Bosons with three-body repulsion on the maple-leaf lattice at filling 1

Each site of the infinite maple-leaf lattice (the 3.3.3.3.6 tiling, whose bonds form disjoint hexagons, disjoint triangles and dimers) holds any number of bosons, n = b†b. A site has 2 hexagon bonds, 2 triangle bonds and 1 dimer bond.
H = −Σ_hexagon K_ij − ½ Σ_triangle K_ij − Σ_dimer K_ij + Σ u_i, with K_ij = b_i†b_j + h.c. and u = (3/2)n(n − 1) + (10/3)n(n − 1)(n − 2).
Bound e, the lowest energy per site at mean density ⟨n⟩ = 1.

Bounds and percentage ranges are rounded outwards (lower ends down, upper ends up). Gaps and other percentages come from the printed numbers.

Anderson's bound writes H as a sum of overlapping cluster Hamiltonians h, each at least its lowest level. Single bonds need no chemical potential here. Each h conserves N = Σ n, so small N can be diagonalized (levels at or near the minimum are rounded down, to certified floors). For the tail of large N, h is bounded by a sum of one-site floors, since ±K_ij ≤ n_i + n_j.
A hexagon bond has h = −K₁₂ + ¼(u₁ + u₂). On |1, 1⟩, |2, 0⟩ (symmetrized) it is [0, −2; −2, 3/4]. For N = 0…4 the lowest levels are 0, −1, −1.6599, −1.589, −0.156. For whole n the floor is (5/6)n³ − 2.125n² + (7/24)n ≥ 5n − 11.25 on each end, so h ≥ 5N − 22.5, which is at least 2.5 from N = 5 on.
A triangle bond has 1/2 times the h of a hexagon bond.
A dimer bond has the same h as a hexagon bond.
So e ≥ −1.6599 − 0.83 + 1/2 × (−1.6599) ≥ −3.320.

For the star of bonds around a site, let h be 0.57u + 0.24n at the centre, plus the mean of 0.22u + 0.26n − K over its 2 hexagon neighbours, plus the mean of 0.1u + 0.17n − 0.5K over its 2 triangle neighbours, plus 0.11u + 0.14n − 0.5K for its dimer neighbour. For N = 0…9 the lowest levels are 0, −0.754, −1.254, −1.583, −1.786, −1.892, −1.9106, −1.838, −1.658, −1.341, and none is below −0.840 from there to N = 13. For whole n the floor is 1.9n³ − 4.845n² + 1.185n ≥ 2n − 5.81 on the centre, (11/30)n³ − 0.935n² + (119/600)n ≥ 2n − 4.41 on each of 2 tips, (1/6)n³ − 0.425n² + (7/75)n ≥ 2n − 5.045 on each of 2 tips and (11/30)n³ − 0.935n² + (5/24)n ≥ 2n − 4.39 on one tip, so h ≥ 2N − 29.11, which is at least −1.11 from N = 14 on. The stars add up to H with u replaced by u + 0.81n, so e ≥ −0.81 − 1.9106 ≥ −2.721.

Trial states bound e from above. The best Gutzwiller product of one-site states that was found has probabilities P(0), P(1), … ≈ 0.238, 0.532, 0.223, 0.007, <0.001, … with |⟨b⟩| = 0.91. From its unrounded amplitudes, on-site energy 0.8854 and hopping −3.3398 give e ≤ −2.454. Products of clusters of 2 sites, holding 1/3 of the hexagon bonds and 1/3 of the dimer bonds, give −2.475. Those of 3 sites, holding 5/12 of the hexagon bonds, 1/4 of the triangle bonds and 1/2 of the dimer bonds, give −2.488. Those of 4 sites, holding 1/2 of the hexagon bonds, 1/3 of the triangle bonds and 1/2 of the dimer bonds, give −2.494.

In the table, a cluster's bonds first have equal weights within a class, each with its share of its ends. Then each u, n and bond gets its own weight. The chemical potential is optimized for every entry. Sectors up to the listed N are certified one by one, on symmetric states, which hold the lowest level by Perron–Frobenius. A star's rim is the bonds among its tips. Reweighting the stars with their rims stalled, so that entry repeats the equal weights' bound. Gaps from the reweighted bounds to −2.494 are relative to T = 3.36, the size of the hopping energy in the cluster product.
clusters | sites | N ≤ | states in the largest sector | e ≥ (equal) | e ≥ (reweighted) | gap | seconds
bonds | 2, 2, 2 | 24 | 13 | −3.320 | −3.320 | 25% | 0.2
triangles | 3, 3 | 8 | 45 | −3.004 | −2.995 | 15% | 0.2
two triangles on one bond | 4, 4 | 10 | 286 | −2.873 | −2.858 | 11% | 0.6
stars | 6 | 15 | 5016 | −2.724 | −2.721 | 6.8% | 2
stars with their rims | 6 | 15 | 15504 | −2.748 | −2.748 | 7.6% | 17

Once averaged over the lattice's symmetries, a state has the same ⟨n⟩, ⟨u⟩ and ⟨K⟩ throughout each class, and reweighting exploits that. The optimum of the equally weighted stars has these uncertified averages:
part | averages | its best share of the class's u or K
α: 1 site of degree 5 | ⟨n⟩ = 1.00, ⟨u⟩ = 0.84 | 0.57
β: 2 sites of degree 1 | ⟨n⟩ = 1.01, ⟨u⟩ = 0.78 | 0.22
γ: 2 sites of degree 1 | ⟨n⟩ = 0.99, ⟨u⟩ = 0.72 | 0.10
δ: 1 site of degree 1 | ⟨n⟩ = 1.01, ⟨u⟩ = 0.78 | 0.11
2 hexagon bonds α–β | ⟨K⟩ = 1.78 | 1.00
2 triangle bonds α–γ | ⟨K⟩ = 1.71 | 1.00
1 dimer bond α–δ | ⟨K⟩ = 1.78 | 1.00
After reweighting, ⟨u⟩ = 0.80 on sites, ⟨K⟩ = 1.78 on hexagon bonds, ⟨K⟩ = 1.73 on triangle bonds and ⟨K⟩ = 1.78 on dimer bonds. Leaving the weights of n or of u unoptimized gives −2.721 or −2.724. With all weights free, also making equivalent sites agree on every P(n) up to n = 4 gives −2.720. At the reweighted optimum (−2.721) the 6-site cluster has N = 6, and P(n) ≈ 0.229, 0.547, 0.219, 0.005, <0.001, … on a site of degree 5, against 0.236, 0.535, 0.222, 0.007, <0.001, … in the cluster product. Thus −2.720 ≤ e ≤ −2.494, and the Gutzwiller bound is too high by 1.1% to 8.0% of T.

With the hopping scaled by s, using reweighted stars:
s | e ≥ | Gutzwiller e ≤ | its largest |⟨b⟩|
1/4 | −0.283 | −0.178 | 0.75
1/2 | −1.020 | −0.858 | 0.86
3/4 | −1.852 | −1.634 | 0.90
5/4 | −3.612 | −3.301 | 0.93
3/2 | −4.519 | −4.169 | 0.94
2 | −6.367 | −5.950 | 0.95
As e is concave in s, the true hopping energy at s = 1 is at least (−6.367 + 2.494)/1 = −3.873 and at most (−2.494 + 0.283)/0.75 = −2.948.